Weighted Anderson clusters for a spin-(1, ½, 1) Heisenberg strip with three sites and one hexagon per cell

Each cell n ∈ ℤ has spins aₙ, bₙ and cₙ of lengths 1, ½ and 1 (ħ = 1), and

H = Σₙ [aₙ·bₙ + aₙ·cₙ + cₙ·aₙ₊₂ + bₙ·bₙ₊₁].

Bound the ground-state energy per cell, e, by sharing each coupling among its copies in a finite cluster, equally and then optimally.

Gaps and percentage ranges come from the printed, rounded bounds, and the ranges are rounded outwards (lower ends down, upper ends up).

If the translates of K add up to H, then e is at least K's lowest level. All bounds are verified and rounded outwards. On the consecutive sites c₁, a₂, b₂, c₂, a₃, b₃ (written c₁…b₃), equal shares give

K = (1/2) (a₂·b₂ + a₃·b₃) + a₂·c₂ + c₁·a₃ + b₂·b₃.

The lowest sectors of K begin at −4.891 for total spin 0 (9 multiplets), −4.238 for 1 (21), −3.083 for 2 (21) and −1.652 for 3 (13). So e ≥ −4.891.

On c₁…c₃, equal shares give

K = (1/2) (a₂·b₂ + a₃·b₃ + a₂·c₂ + a₃·c₃) + c₁·a₃ + b₂·b₃.

The lowest sectors of K begin at −3.706 for total spin 0 (21 multiplets), −4.2472 for 1 (51), −3.871 for 2 (55) and −3.002 for 3 (39). So e ≥ −4.248.

The lowest multiplet has ⟨a₂·b₂⟩ = −0.42 and ⟨a₃·b₃⟩ = −0.33; ⟨a₂·c₂⟩ = −1.91 and ⟨a₃·c₃⟩ = −1.14. To first order, moving part of a positive coupling to a copy with a higher mean raises the level. Optimizing and rounding gives

K = 0.25 a₂·b₂ + 0.75 a₃·b₃ + a₃·c₃ + c₁·a₃ + b₂·b₃.

The lowest sectors of K begin at −3.894 for total spin 0, −3.978 for 1, −3.978 for 2 and −3.978 for 3. So e ≥ −3.978. These shares leave c₂ out altogether. This cluster's −3.97701 in the table below uses the shares before rounding.

Matrix-product states of bond dimension χ give e ≤ −3.142 (χ = 2), −3.454 (χ = 4), −3.570 (χ = 8), −3.603 (χ = 16), −3.620 (χ = 32) and −3.624 (χ = 48). For 7 of the 12 clusters tried, picked by their results, the table has the lower bound with equal shares, that level's total spin, and the bound with optimized shares. A gap is the distance to −3.624 as a fraction of |e| ≈ 3.624.

cluster | spins | states | equal shares | total spin | gap | optimized | gap | time
c₁…b₃ | 6 | 324 | −4.891 | 0 | 35% | −4.891 | 35% | 0.01 s
b₁…b₃ | 7 | 648 | −4.701 | ½ | 30% | −4.695 | 30% | 0.05 s
a₁…a₃ | 7 | 972 | −4.328 | 1 | 19% | −4.140 | 14% | 0.08 s
c₁…c₃ | 7 | 972 | −4.248 | 1 | 17% | −3.97701 | 9.7% | 0.09 s
b₁…c₃ | 8 | 1944 | −4.121 | 3/2 | 14% | −3.874 | 6.9% | 0.1 s
c₁…b₄ | 9 | 5832 | −3.984 | 3/2 | 9.9% | −3.868 | 6.7% | 0.3 s
c₁…c₄ | 10 | 17496 | −3.915 | ½ | 8.0% | −3.849 | 6.2% | 1 s

So −3.849 ≤ e ≤ −3.624. The lower bound comes from the row c₁…c₄, whose shares are listed below. Optimized, b₁…c₃ already beats the −3.915 of ten spins with equal shares. The cluster b₁…b₃, which cuts a₁·b₁, a₁·c₁, c₀·a₂, b₀·b₁ on the left and a₃·c₃, c₂·a₄, b₃·b₄ on the right, leaves an optimized gap of 1.071, which is 3.0 times the 0.35301 of c₁…c₃, which cuts a₁·c₁, c₀·a₂, b₁·b₂ on the left and c₂·a₄, c₃·a₅, b₃·b₄ on the right. On b₁…c₃ optimizing gains 0.247. With the rest kept equal, reweighting aₙ·bₙ alone recovers under 0.1% of the unrounded gain; aₙ·cₙ alone, 80%; bₙ·bₙ₊₁ alone, 4% (separate gains need not add up).

On c₁…c₄, the rounded shares below, listed from left to right, prove e ≥ −3.849. At the optimum, some state of the lowest level gives all copies of a term one mean. The means are uncertified.

term | copies' means at equal shares | new shares | common mean at the optimum | trial state
aₙ·bₙ | −0.77, −0.42, −0.55 | 0.05, 0.43, 0.52 | −0.553 | −0.621
aₙ·cₙ | −1.48, −1.30, −1.44 | 0.15, 0.28, 0.57 | −1.426 | −1.332
cₙ·aₙ₊₂ | −1.61, −1.39 | 0.29, 0.71 | −1.451 | −1.331
bₙ·bₙ₊₁ | −0.38, −0.48 | 0.41, 0.59 | −0.419 | −0.341

The classical energy is −2.75, so fluctuations deepen it by 31.7 to 40.0%. Linear spin-wave theory gives −3.5764, above [−3.849, −3.624].

With coupling J on bₙ·bₙ₊₁, the cluster c₁…c₃ has these rounded best shares. The upper bounds use χ ≤ 16.

J | equal-share bound | shares of aₙ·bₙ | aₙ·cₙ | e ≥ | e ≤
0.25 | −3.851 | 0, 1 | 0, 1 | −3.601 | −3.388
0.5 | −3.961 | 0.125, 0.875 | 0, 1 | −3.700 | −3.450
1.5 | −4.578 | 0.25, 0.75 | 0, 1 | −4.297 | −3.777
2 | −4.926 | 0.25, 0.75 | 0, 1 | −4.638 | −3.963